Density-matrix conditions for a C₁₂H₁₂ non-Kekulé diradical with one pentagon in the Hubbard model

The molecule is C₁₂H₁₂, with the SMILES [CH2]C=C(C=C)C([CH2])=C1C=CC=C1. Its 12 carbons, numbered in that order, have one π orbital each, and the 12 bonds are 1–2–3–4–5, 6–7, 8–9–10–11–12, 3–6, 6–8 and 8–12. The Hamiltonian is H = −t Σ hᵢⱼ + U Σ nᵢ↑nᵢ↓, where hᵢⱼ = Σσ (c†ᵢσ cⱼσ + h.c.) hops along a bond. Here t = 1 and U = 3, so energies are in units of t.

We bound E₀, the lowest energy of this finite lattice model with 12 π electrons and any spin, by minimizing ⟨H⟩ under conditions that every two-electron density matrix obeys. The dual solutions are verified in interval arithmetic.

Bounds are rounded outwards (lower ones down, upper ones up, after a tiny safety margin that can shift even round values). Gaps, gains and their percentages come from the printed numbers.

The Hückel levels are −2.291, −1.878, −1.195, −1, −0.618, −0.454, 0, 0.920, 1, 1.618, 1.678 and 2.220, so 12 free electrons close a shell below a gap of 0.454. The best determinant found, with Sᶻ = 1, gives E₀ ≤ −6.663 and a Lanczos vector of spin 1 over 853,776 determinants gives E₀ ≤ −7.858, a correlation energy of 1.195.

Averaged over spin rotations and the four permutations of the atoms that preserve H, the one- and two-electron density matrices have 1974 distinct entries, which fix ⟨H⟩ and are tied by ⟨Σnᵢ⟩ = 12 and ⟨c†c(Σnᵢ − 12)⟩ = 0. Condition D asks for ⟨A†A⟩ ≥ 0 for every combination A of products cc, which gives blocks of 78 singlet and 66 triplet pairs. Alone, it lets all 66 electron pairs take the ground state of two electrons with the one-body terms divided by 11. That energy is at least −0.3835 for a singlet and −0.3790 for a triplet, so E₀ ≥ 66×(−0.3835) = −25.3110. This puts 9.57 electrons in one orbital.

Q does the same for c†c†, and G for c†c less a constant, with 144 charge and 144 spin operators. T1 and T2 ask for ⟨A†A + AA†⟩ ≥ 0 with A made of ccc or of c†cc, in which three-electron terms cancel. Here their terms lie on at most two atoms or on one of the 15 connected triples. Symmetry splits the blocks further.

conditions | largest block | seconds | E₀ ≥ | gap/correlation energy
DQ | 42 | 5.8 | −10.720 | 239%
DG | 72 | 13 | −8.458 | 50%
DQG | 72 | 14 | −8.378 | 44%
DQG + T1 | 82 | 19 | −8.243 | 32%
DQG + T2 terms within a bond | 72 | 16 | −8.378 | 44%
DQG + T2 terms on any two atoms | 200 | 23 | −8.252 | 33%
DQG + T1 + T2 | 254 | 37 | −8.122 | 22%

The optima found violate the missing conditions by these lowest eigenvalues, for A with a unit vector of coefficients over distinct products of spin orbitals.

optimum | Q (singlet, triplet) | G (charge, spin) | T1 (spin ½, 3/2) | T2 (spin ½, 3/2)
D | −4.8, −4.8 | −21, −48 | −3.6, −2.6 | −23, −22
DQ | imposed | −0.50, −0.51 | −0.087, −0.047 | −0.56, −0.56
DG | −0.14, −0.0093 | imposed | −0.040, −0.012 | −0.052, −0.026
DQG | imposed | imposed | −0.014, −0.027 | −0.025, −0.026
DQG + T1 | imposed | imposed | imposed | −0.036, −0.023

A most violated T2 operator at the DQG optimum has 0%, 43% and 57% of its weight on one, two and three atoms. Of the 0.256 that T1 and T2 gain together, T1 alone brings 53% and T2 within bonds 0%. Taking one block out of DQG lowers its unrounded bound by 0.313 for G's spin block, 0.097 for G's charge block, 0.079 for Q's singlets, 0.075 for D's singlets and 0.003 for D's triplets, and by under 0.001 for Q's triplets. Some of the uncertified optimal moments compare with the symmetry-averaged trial state's as follows.

moment | DQ | DQG | all five | trial state
⟨n₁⟩ | 0.987 | 0.986 | 0.989 | 0.997
⟨n₂⟩ | 0.989 | 0.987 | 0.992 | 0.997
⟨n₃⟩ | 0.982 | 0.979 | 0.986 | 0.993
⟨n₆⟩ | 0.984 | 0.975 | 0.980 | 0.974
⟨n₇⟩ | 0.985 | 0.982 | 0.988 | 0.984
⟨n₁↑n₁↓⟩ | 0.046 | 0.081 | 0.089 | 0.094
⟨n₂↑n₂↓⟩ | 0.061 | 0.118 | 0.126 | 0.130
⟨n₃↑n₃↓⟩ | 0.047 | 0.110 | 0.130 | 0.139
⟨n₆↑n₆↓⟩ | 0.064 | 0.127 | 0.141 | 0.145
⟨n₇↑n₇↓⟩ | 0.043 | 0.066 | 0.073 | 0.075
⟨h₁₂⟩ | 1.505 | 1.340 | 1.353 | 1.375
⟨h₂₃⟩ | 0.878 | 0.910 | 0.903 | 0.884
⟨h₃₆⟩ | 0.788 | 0.845 | 0.868 | 0.822
⟨h₆₇⟩ | 1.328 | 1.144 | 1.131 | 1.124
⟨h₆₈⟩ | 0.765 | 0.864 | 0.898 | 0.931
⟨S₁·S₂⟩ | −1.105 | −0.461 | −0.441 | −0.449
⟨S₂·S₃⟩ | −0.488 | −0.215 | −0.204 | −0.184
⟨S₃·S₆⟩ | −0.378 | −0.170 | −0.173 | −0.149
⟨S₆·S₇⟩ | −0.912 | −0.361 | −0.329 | −0.307
natural occupation 5 | 1.597 | 1.547 | 1.534 | 1.794
natural occupation 6 | 1.406 | 1.340 | 1.298 | 1.029
natural occupation 7 | 0.891 | 0.905 | 0.938 | 0.998
natural occupation 8 | 0.109 | 0.215 | 0.218 | 0.205

As U varies, the first three rungs give these lower bounds.

U | best determinant | trial spin | E₀ ≤ | DQ | DG | DQG | last gap/correlation energy
−4 | −29.218 | 0 | −30.827 | −264.001 | −31.397 | −31.318 | 31%
1 | −11.786 | 0 | −11.998 | −12.721 | −12.073 | −12.055 | 27%
2 | −8.845 | 1 | −9.580 | −11.530 | −9.980 | −9.910 | 45%
4 | −5.215 | 1 | −6.545 | −10.083 | −7.293 | −7.215 | 50%
8 | −2.714 | 1 | −3.737 | −8.349 | −4.601 | −4.538 | 78%
16 | −1.369 | 1 | −1.945 | −6.432 | −2.586 | −2.554 | 106%